Error bounds on the electric field gradient at S in HSN

HSN lies in the yz plane, with z pointing from S to N and H on the +y side. It has S–H = 1.44 Å, S–N = 1.51 Å and ∠HSN = 111°. Ĥ is the Coulomb Hamiltonian of 8 electrons (16 more are frozen) in 8 orbitals: 8a′² 9a′² 2a″² 10a′² of Hartree–Fock (RHF) in cc-pVDZ, and the span of their 4 most occupied MP2 natural virtuals. Its rounded integrals define a finite-basis problem, not the continuum one. Energies are in mEh, with totals counted from E(RHF) = −452.445 Eh. The Fock levels are 8a′ −600 (44% on S), 9a′ −525 (64% on N), 2a″ −481 (75% on S), 10a′ −381 (65% on N), 3a″ 122 (73% on N), 11a′ 350 (51% on S), 12a′ 552 (54% on S) and 13a′ 874. Percentages are uncertified weights of orbitals on atoms and, below, of vectors in excitations i → a of the RHF determinant (only the largest are listed).

ψ is the lowest of 924 ¹A′ states (in Cs), and A is the electric field gradient at S, Σq(3x² − r²)/r⁵ over all other charges q, about that nucleus (in a.u.). Operators are projected on these states. Enclose ⟨A⟩ in ψ from the means E, a and standard deviations σ, Δ of Ĥ, A in trial states φ: configuration interaction truncated by excitation rank. A sharp floor under the second level may be used. Bounds are rounded outwards. Widths are taken from the printed bounds; other table entries, intermediate steps and diagnostics use unrounded values.

As an exception, ratios quoted in the text come from the printed numbers. Bounds on sin θ are rounded up, and the worst-case cos θ down.

The one-electron matrix of A has the rounded eigenvalues −4.52, −0.05, 0.02, 0.04, 0.05, 0.09, 2.11, 2.59, and the nuclei and frozen electrons add 0.89. Filling the unrounded ones from either end with 4 pairs gives A₋ = −8.2 ≤ A ≤ A₊ = 10.6. Shell by shell, RHF gives 0.889 (nuclei and frozen electrons) + 2×0.868 (8a′) + 2×0.933 (9a′) − 2×2.801 (2a″) + 2×0.297 (10a′) ≈ −0.52. The determinant's Δ² = 2×2.20² (2a″ → 3a″) + 2×1.06² (8a′ → 11a′) + 2×0.936² (9a′ → 12a′) + 2×0.449² (10a′ → 11a′) + 2×0.325² (10a′ → 12a′) + 2×0.308² (9a′ → 11a′) + … ≈ 3.87², and its σ² = 380² is 15% 9a′ 2a″ → 3a″ 12a′, 10% 9a′ 10a′ → 12a′ 13a′ and 9.8% 2a″ 10a′ → 3a″ 13a′. The second ¹A′ level (81% 10a′² → 3a″²), rounded down, is β = 159. A verified Cholesky factorization of Ĥ − β plus a rank-one term proves that only ψ lies below it (this step needs the whole matrix, and is not timed below).

Write ψ = φ cos θ + χ sin θ, with χ ⊥ φ. Any admixture of levels above β adds to the spread of φ's energy, so (Temple, Eckart) tan θ ≤ σ/(β − E), which for CISD is 132.3/(159 + 88.8): at worst, sin θ = 0.471 and cos θ = 0.8821. If B ⪰ 0 has mean b in φ, Cauchy–Schwarz gives ⟨B⟩ ≥ ⟨ψ|B|φ⟩²/b ≥ (b cos θ − Δ sin θ)²/b for a positive bracket (Weinhold). Here a = 0.20 and Δ = 3.792. For B = A + 8.2 the bracket is 8.40×0.8821 − 3.792×0.471 = 5.62, so ⟨A⟩ ≥ −8.2 + 5.62²/8.40 ≈ −4.5. For B = 10.6 − A the bracket is 10.40×0.8821 − 3.792×0.471 = 7.39, so ⟨A⟩ ≤ 10.6 − 7.39²/10.40 ≈ 5.4.

The same steps for each trial state, with the milliseconds taken to find it, give:
φ | dimension | ms | E | σ | a | Δ | sin θ ≤ | lower | upper
RHF | 1 | <0.1 | 0.0 | 380 | −0.52 | 3.87 | 0.923 | A₋ | A₊
CISD | 87 | 0.5 | −88.8 | 132 | 0.20 | 3.79 | 0.471 | −4.5 | 5.4
CISDT | 299 | 5 | −90.6 | 117 | 0.19 | 3.76 | 0.424 | −4.0 | 4.7
CISDTQ | 625 | 41 | −95.6 | 25.5 | 0.25 | 3.75 | 0.0997 | −0.6 | 1.1
CISDTQ5 | 837 | 85 | −95.7 | 17.7 | 0.25 | 3.75 | 0.0695 | −0.3 | 0.9
CISDTQ56 | 913 | 89 | −95.8 | 1.87 | 0.25 | 3.75 | 0.00733 | 0.19 | 0.31

The RHF value, −0.516, is first excluded by CISDTQ5, and CISDTQ56 proves that correlation in this space raises ⟨A⟩ by 0.70 to 0.83 a.u. ⟨A⟩ is positive, as CISDTQ56 is the first to prove; RHF has it wrong. The width at CISDTQ56 is 16% of 0.769, the distance from RHF's −0.516 to the uncertified true 0.253.

Diagonalization (uncertified) gives E₀ = −95.81 and ⟨A⟩ = 0.253, and locates the slack. For some of the trial states, the table compares the bound on sin θ that an exact E₀ would allow with the true value, and then shows what the error χ is made of and how much it changes ⟨A⟩:
φ | E − E₀ | Eckart's √((E − E₀)/(β − E₀)) | true sin θ | χ | unsigned cosine of χ and (A − a)φ | linear term, sin 2θ ⟨χ, Aφ⟩ | ⟨A⟩ − a
CISD | 7.0 | 0.17 | 0.061 | 56% quadruples | 0.11 | 0.049 | 0.049
CISDT | 5.2 | 0.15 | 0.050 | 83% quadruples | 0.16 | 0.062 | 0.066
CISDTQ | 0.18 | 0.027 | 0.0075 | 53% 5-fold excitations | 0.0046 | −0.00026 | −0.00023
CISDTQ5 | 0.084 | 0.019 | 0.0049 | 96% 6-fold excitations | 0.033 | 0.0012 | 0.0013
CISDTQ56 | 0.00072 | 0.0017 | 0.00039 | 58% 7-fold excitations | 0.0017 | −5.1×10⁻⁶ | −5.0×10⁻⁶

At CISDT, the bound on sin θ is 8.5 times the truth: it allows for an error only 255 above E₀, while the root-mean-square excitation is 2330. For CISDT, (A − a)φ is 94% singles and χ mainly quadruples, and taking the two as parallel overstates the linear term 6.2-fold.

With CISDTQ56's sin θ ≤ 0.00733, other observables are bounded too:
observable | range | RHF | a | Δ | lower | upper
inverse-distance sum at N, Σ1/r over the active electrons, with r measured from the N nucleus (in a₀⁻¹) | [2.51, 7.51] | 4.751 | 4.765 | 0.649 | 4.755 | 4.776
occupation of 3a″, the number of electrons in that orbital | [0, 2] | 0 | 0.083 | 0.354 | 0.077 | 0.088

Varying ∠HSN, with new orbitals, CISDTQ56 gives:
∠HSN | β − E | σ | sin θ ≤ | range | a | Δ | lower | upper
90° | 242 | 1.99 | 0.00822 | [−8.4, 10.6] | 0.02 | 3.80 | −0.05 | 0.09
111° | 255 | 1.87 | 0.00733 | [−8.2, 10.6] | 0.25 | 3.75 | 0.19 | 0.31
120° | 252 | 1.84 | 0.00731 | [−8.1, 10.6] | 0.36 | 3.72 | 0.30 | 0.42
140° | 227 | 1.80 | 0.00796 | [−8, 10.6] | 0.61 | 3.67 | 0.54 | 0.67
160° | 177 | 1.76 | 0.00997 | [−7.9, 10.4] | 0.91 | 3.59 | 0.83 | 0.99